Casimir inequalities for a spin-1 Heisenberg strip with three sites, one triangle and one pendant spin per cell

Each cell n ∈ ℤ has spins aₙ, bₙ and cₙ of length 1 (ħ = 1), and

H = Σₙ [2 (aₙ·bₙ + aₙ·cₙ + cₙ·aₙ₊₁) + aₙ·aₙ₊₁].

Bound the ground-state energy per cell, e, in exact rationals by adding angular momenta.

Bounds and percentage ranges are rounded outwards (lower ends down, upper ends up). The gap and percentages come from the printed bounds.

Averaged over n, let x = ⟨aₙ·bₙ⟩, y = ⟨aₙ·cₙ + cₙ·aₙ₊₁⟩/2 and z = ⟨aₙ·aₙ₊₁⟩, so that e = 2x + 4y + z. A block here is two groups of spins, with one coupling inside each and one between them. The pairs in a group of total length A add up to [A(A + 1) − Σs(s + 1)]/2, and groups of lengths A ≥ B have a scalar product in [−B(A + 1), AB]. A block's lowest level, averaged over its images under the lattice's symmetries, is a linear inequality on the means, and a linear program combines these.

Single bonds give x ≥ −2, y ≥ −2 and z ≥ −2, so e ≥ −4 − 8 − 2 = −14.

Blocks of three spins:
- With a₁ + a₂ of length 0, 1 or 2, 2 c₁·(a₁ + a₂) + a₁·a₂ is at least 0 − 2 = −2, −4 − 1 = −5 or −6 + 1 = −5, so 4y + z ≥ −5 (the last optimum had −10).
Then e = 2x + (4y + z) ≥ −4 − 5 = −9. An optimal point is x = −2, y = −1, z = −1. Such blocks of four, five or six gain nothing in x, y and z alone.

Bring in the uncoupled p = ⟨bₙ·cₙ + cₙ·bₙ₊₁⟩/2 and q = ⟨aₙ·bₙ₊₁ + bₙ·aₙ₊₁⟩/2, which must cancel in the end:
- a₂·(c₁ + b₂ + c₂) ≥ −1×(3 + 1), so x + 2y ≥ −4.
- With b₁ + c₁ + a₂ of length 0, 1, 2 or 3, 2 a₁·(b₁ + c₁ + a₂) + b₁·c₁ + b₁·a₂ + c₁·a₂ is at least 0 − 3 = −3, −4 − 2 = −6, −6 + 0 = −6 or −8 + 3 = −5, so 2x + 3y + 2z + p + q ≥ −6.
- With c₁ + a₂ of length 0, 1 or 2, −b₁·(c₁ + a₂) + c₁·a₂ is at least 0 − 2 = −2, −1 − 1 = −2 or −2 + 1 = −1, so y − p − q ≥ −2.
Then e = (x + 2y) + (1/2)(2x + 3y + 2z + p + q) + (1/2)(y − p − q) ≥ −4 − 3 − 1 = −8. An optimal point is x = −3/2, y = −5/4, z = 0, p = 1, q = −1/4.

All two-group blocks of up to six among seven consecutive spins (ordered a₁, b₁, c₁, a₂, …), with 13 unknowns, give e ≥ −7.6211 from 13 inequalities, a separate certificate that is not printed. The uncoupled p and q were picked with hindsight, by trying subsets of the means in this program's certificate.

From above, take products of blocks in which two groups at full length are coupled to their least total spin. The projection theorem gives the moments, and a bond between blocks has their product. Periods of 1, 2 and 3 cells were searched.
- Single spins, repeated every cell: point a₁ up and b₁, c₁ down. Then x = −1, y = −1 and z = 1, so e ≤ −5.
- Pairs: nothing lower was found.
- Up to five spins, repeated every cell: couple b₁ + c₁ (spin 2) with a₁ to total spin 1, pointing up, so that, for example, ⟨a₁·b₁⟩ = −3/2, ⟨bᶻ₁⟩ = 3/4 and ⟨aᶻ₁⟩ = −1/2. Then x = −3/2, y = (−3/8 − 3/2)/2 = −15/16 and z = 1/4, so e ≤ −13/2 = −6.5.

Numerically, locally translation-invariant density matrices on 7 spins certify e ≥ −7.1676 (0.9 s for the best cluster tried), and a matrix-product state of bond dimension 32 certifies e ≤ −7.1590 (0.9 s). The gap between the rational bounds −7.6211 (from all two-group blocks) and −13/2 is 1.12, about 16% of |e| ≈ 7.1590. By the numerical bounds, the rational lower bound's own error is 40 to 42% of that gap.

The matrix-product state has x = −1.501, y = −1.156, z = 0.467, p = 0.887 and q = −0.491 (uncertified). Its excess over −8 is the sum of each inequality's slack times its multiplier:

inequality | slack | multiplier | product
x + 2y ≥ −4 | 0.187 | 1 | 0.187
2x + 3y + 2z + p + q ≥ −6 | 0.860 | 1/2 | 0.430
y − p − q ≥ −2 | 0.448 | 1/2 | 0.224

These products, from the rounded means, add up to 0.841.